Barta's bound for the Heisenberg model on a 10-site fragment of the honeycomb lattice

For 10 spins 1/2, H = Σ Sᵢ·Sⱼ over 9 bonds: 1–2, 2–3, 3–5, 4–7, 5–6, 5–8, 7–8, 8–9, 9–10. Bound the lowest energy E with total Sᶻ = 1, and the step from E to the lowest energy with Sᶻ = 2.

Bounds are rounded outwards (lower ones down, upper ones up) unless marked “about”. Errors and the step's range come from the printed bounds.

Rotating the sublattice {2,5,7,9} by π about z (Marshall) makes every exchange element −1/2, so E ≥ min Hψ/ψ for any ψ > 0 on the 210 configurations with 4 spins down. By Lieb–Mattis the ground state has spin (6 − 4)/2 = 1, so E is its energy. If a counts antiparallel bonds, ψ = 1 has Hψ/ψ = 2.25 − a. As a is at most 9 and averages 9×2×4×6/(10×9) = 24/5, −6.75 ≤ E ≤ −2.550.

Take ψ = tᵃ with t = 1.4. Exchanging an antiparallel bond's spins adds −½t^(the change in a) to the diagonal energy. The worst configuration at each a:
a | configurations | down spins of the worst | Hψ/ψ
9 | 1 | {2,5,7,9} | −2.25 − ½(3t⁻¹ + 2t⁻² + 3t⁻³ + t⁻⁴) ≥ −4.509
8 | 3 | {2,4,5,9} | −1.75 − ½(t + 3t⁻¹ + 3t⁻² + t⁻³) ≥ −4.469
7 | 18 | {2,6,7,9} | −1.25 − ½(t² + 1 + 5t⁻¹) ≥ −4.516
6 | 46 | {2,4,6,9} | −0.75 − ½(t² + 2t + 1 + 2t⁻¹) ≥ −4.345
5 | 55 | {2,7,8,9} | −0.25 − ½(t⁴ + 2t + 1 + t⁻¹) ≥ −4.428
4 | 47 | {3,5,7,8} | 0.25 − ½(t³ + 2t² + t) ≥ −3.782
3 | 30 | {3,4,5,6} | 0.75 − ½(t⁴ + t² + t) ≥ −2.851
2 | 10 | {2,3,5,6} | 1.25 − ½(t⁴ + t) ≥ −1.371
So E ≥ −4.516. Raising t worsens the row a = 7, and lowering it a = 9. Numerically, those values of a hold 24% and 23% of the true state's weight.

For comparison, H is the sum of the stars of 2 and 3 bonds around {2,5,7,9}, with the minima −(2 + 2)/4 and −(3 + 2)/4, so E ≥ −3×1 − 1.25 = −4.25.

The eigenvector certifies −4.02163 ≤ E ≤ −4.02162. Barta's and Rayleigh's bounds, each optimized, with parameters counted after symmetry and errors relative to that upper end:
  tᵃ (1 parameter): −4.516 (12%) and −3.680 (8.5%)
  a factor per bond and site (14 parameters): −4.146 (3.1%) and −3.924 (2.4%)
  + pairs at distance 2 (22 parameters, 0.1 s): −4.082 (1.5%) and −4.007 (0.36%)
  + all pairs (30 parameters): −4.065 (1.1%) and −4.0204 (0.030%)
Rayleigh's best t is about 1.826, and at its unrounded value Barta's bound is about −8.4.

With 3 spins down, such functions give [−2.997, −2.9347]. So by them alone the step lies between −2.997 + 4.0204 = 1.0234 and −2.9347 + 4.065 = 1.1303. That sector's eigenvector certifies [−2.94013, −2.94012], and the two eigenvectors narrow the difference to [1.08149, 1.08151].